Handy–Bessis bounds for a superconducting island with Josephson energy −6 cos φ − 0.2 cos 2φ − 2 cos 3φ − 0.6 cos 4φ

A superconducting island has H = 4n² + V in units of its charging energy e²/2C, with V = −6 cos φ − 0.2 cos 2φ − 2 cos 3φ − 0.6 cos 4φ. The phase φ has period 2π, and n = −i d/dφ counts Cooper pairs, with no cut-off. V has a local minimum of −8.80 at φ = 0; local minima of −0.400 at φ ≈ ±1.57; local maxima of −0.259 at φ ≈ ±1.27; a local maximum of 7.20 at φ = π. Bound the lowest level, E₀.

Bounds, including derived ones, are rounded outwards (lower ones down, upper ones up). Widths come from the printed numbers.

The lowest state has no node, so cₜ = ∫ψ cos tφ dφ are the moments of a positive measure. For a test function h, (H − E)h = R with
  R = −4h″ + (−6 cos φ − 0.2 cos 2φ − 2 cos 3φ − 0.6 cos 4φ − E)h.
At E = E₀, ∫Rψ dφ = 0. Taking h = cos tφ gives
  −0.3cₜ₊₄ − cₜ₊₃ − 0.1cₜ₊₂ − 3cₜ₊₁ + [4t² − E]cₜ − 3cₜ₋₁ − 0.1cₜ₋₂ − cₜ₋₃ − 0.3cₜ₋₄ = 0
With c₀ = 1, in terms of E, c₁, c₂ and c₃,
  c₄ = (−5E − 30c₁ − c₂ − 10c₃)/3
  c₅ = (−90 + 50E + 417c₁ − 30Ec₁ − 110c₂ + 88c₃)/9
  c₆ = (891 − 485E − 4440c₁ + 300Ec₁ + 2516c₂ − 90Ec₂ − 1120c₃)/27
  c₇ = (−8910 + 6050E + 51141c₁ − 2910Ec₁ − 25370c₂ + 900Ec₂ + 23356c₃ − 270Ec₃)/81
  c₈ = (110484 − 158945E + 1350E² − 1129890c₁ + 44400Ec₁ + 258491c₂ − 8460Ec₂ − 429190c₃ + 5400Ec₃)/243

Their Toeplitz matrix must be positive. Where that fails, some h has R > 0, which the integral above forbids at E₀. At E = −3.7,
  h = 32 + 24 cos φ + 7 cos 2φ + 2 cos 3φ + cos 4φ
  h″ = −24 cos φ − 28 cos 2φ − 18 cos 3φ − 16 cos 4φ
  R = 43.4 − 39.4 cos φ + 27.3 cos 2φ − 18.2 cos 3φ + 17.8 cos 4φ − 17.4 cos 5φ − 4.2 cos 6φ − 1.6 cos 7φ − 0.3 cos 8φ
R is positive, with minimum 5.6 at φ ≈ ±1.08. As h > 0 too, the local energy E + R/h exceeds E, and E₀ > −3.7 (Barta).
At E = −3.16,
  h = 702 + 690 cos φ + 165 cos 2φ + 56 cos 3φ + 20 cos 4φ + 4 cos 5φ + cos 6φ
  h″ = −690 cos φ − 660 cos 2φ − 504 cos 3φ − 320 cos 4φ − 100 cos 5φ − 36 cos 6φ
  R = 69.82 − 44.2 cos φ + 37.2 cos 2φ − 43.44 cos 3φ + 35.4 cos 4φ − 27.96 cos 5φ + 27.66 cos 6φ − 40.2 cos 7φ − 10.1 cos 8φ − 2.2 cos 9φ − 0.3 cos 10φ
R is positive, with minimum 1.7 at φ = 0. Also h > 0, so E₀ > −3.16.
At E = −2.5,
  h = −24 − 30 cos φ − 7 cos 2φ − 2 cos 3φ − cos 4φ
  h″ = 30 cos φ + 28 cos 2φ + 18 cos 3φ + 16 cos 4φ
  R = 33 − 18.2 cos φ + 3.5 cos 2φ + 7 cos 3φ − 15.4 cos 4φ + 19.2 cos 5φ + 4.2 cos 6φ + 1.6 cos 7φ + 0.3 cos 8φ
R is positive, with minimum 4.3 at φ ≈ ±0.533. Here h < 0, so the local energy E + R/h is below E, and E₀ < −2.5.
At E = −3.06,
  h = −690 − 700 cos φ − 165 cos 2φ − 57 cos 3φ − 20 cos 4φ − 4 cos 5φ − cos 6φ
  h″ = 700 cos φ + 660 cos 2φ + 513 cos 3φ + 320 cos 4φ + 100 cos 5φ + 36 cos 6φ
  R = 68.1 − 28 cos φ + 19.9 cos 2φ − 10.02 cos 3φ − 27.6 cos 4φ + 31.46 cos 5φ − 26.56 cos 6φ + 40.5 cos 7φ + 10.1 cos 8φ + 2.2 cos 9φ + 0.3 cos 10φ
R is positive, with minimum 7.7 at φ ≈ ±2.05. Here h < 0, so the local energy E + R/h is below E, and E₀ < −3.06.
The table has the best bounds found as more moments are used, each with an exactly checked h. Diagonalization guides the search for E. The interval's width is relative to the first excitation energy, E₁ − E₀ ≈ 6.87.

moments up to | largest parity block | E₀ | width | seconds
harmonic 4 | 3 | [−8.9, 7.3] | 2.4 | 0.04
harmonic 6 | 4 | [−5.6, −0.1] | 0.80 | 0.03
harmonic 8 | 5 | [−3.51, −2.66] | 0.12 | 0.04
harmonic 10 | 6 | [−3.150, −3.075] | 0.011 | 0.05
harmonic 12 | 7 | [−3.1145, −3.1105] | 5.8×10⁻⁴ | 0.07
harmonic 14 | 8 | [−3.11259, −3.11240] | 2.8×10⁻⁵ | 0.08
harmonic 16 | 9 | [−3.1124990, −3.1124933] | 8.3×10⁻⁷ | 0.1
harmonic 20 | 11 | [−3.11249613, −3.11249612] | 1.5×10⁻⁹ | 0.2

E₀ is concave in the coefficient of cos 2φ in V, with slope ⟨cos 2φ⟩. The same method gives E₀ ≥ −3.133397 at −0.26 and E₀ ≥ −3.0917941 at −0.14. The chords to E₀ ≤ −3.11249612 at −0.2 put ⟨cos 2φ⟩ in [0.3450, 0.3484], and diagonalization gives 0.3467.

Perturbation theory about the free island multiplies its lowest state by 1 + h₁ + h₂ + …, with
  h₁ = (4320 cos φ + 36 cos 2φ + 160 cos 3φ + 27 cos 4φ)/2880
Its partial sums, of the terms as rounded, compare with the best bounds on E₀ as follows.

order | energy term | sum | (sum − nearer bound)/(E₁ − E₀)
0 and 1 | 0 | 0 | 0.45
2 | ≈ −4.56 | −4.56 | −0.21
3 | ≈ −0.24 | −4.80 | −0.25
4 | ≈ 3.91 | −0.89 | 0.32
5 | ≈ 0.55 | −0.34 | 0.40
6 | ≈ −7.51 | −7.85 | −0.69

Let E* be the lowest level for V = −3 cos φ − 0.2 cos 2φ − 2 cos 3φ − 0.6 cos 4φ. With test functions h,
  R = −4h″ + (−3 cos φ − 0.2 cos 2φ − 2 cos 3φ − 0.6 cos 4φ − E)h
  −0.3cₜ₊₄ − cₜ₊₃ − 0.1cₜ₊₂ − 1.5cₜ₊₁ + [4t² − E]cₜ − 1.5cₜ₋₁ − 0.1cₜ₋₂ − cₜ₋₃ − 0.3cₜ₋₄ = 0
  c₄ = (−5E − 15c₁ − c₂ − 10c₃)/3
  c₅ = (−45 + 50E + 267c₁ − 30Ec₁ − 65c₂ + 88c₃)/9
  c₆ = (441 − 485E − 2850c₁ + 300Ec₁ + 2066c₂ − 90Ec₂ − 985c₃)/27
At E = −1.14,
  h = 1410 + 937 cos φ + 164 cos 2φ + 94 cos 3φ + 30 cos 4φ + 5 cos 5φ + cos 6φ
  h″ = −937 cos φ − 656 cos 2φ − 846 cos 3φ − 480 cos 4φ − 125 cos 5φ − 36 cos 6φ
  R = 82.5 + 13.38 cos φ − 12.04 cos 2φ + 3.86 cos 3φ + 6.2 cos 4φ + 4.7 cos 5φ − 8.56 cos 6φ − 60.2 cos 7φ − 14.1 cos 8φ − 2.5 cos 9φ − 0.3 cos 10φ
R is positive, with minimum 8.2 at φ ≈ ±0.868. Also h > 0, so E* > −1.14.
At E = −1.04,
  h = −1394 − 940 cos φ − 166 cos 2φ − 94 cos 3φ − 30 cos 4φ − 5 cos 5φ − cos 6φ
  h″ = 940 cos φ + 664 cos 2φ + 846 cos 3φ + 480 cos 4φ + 125 cos 5φ + 36 cos 6φ
  R = 79.84 + 22.5 cos φ − 0.74 cos 2φ − 22.26 cos 3φ − 9.6 cos 4φ − 1.3 cos 5φ + 9.26 cos 6φ + 60.2 cos 7φ + 14.1 cos 8φ + 2.5 cos 9φ + 0.3 cos 10φ
R is positive, with minimum 8.5 at φ ≈ ±2.22. Here h < 0, so the local energy E + R/h is below E, and E* < −1.04.
Moments up to harmonic 20 put E* in [−1.09022409, −1.09022408], and E* − E₀ in [2.02227203, 2.02227205].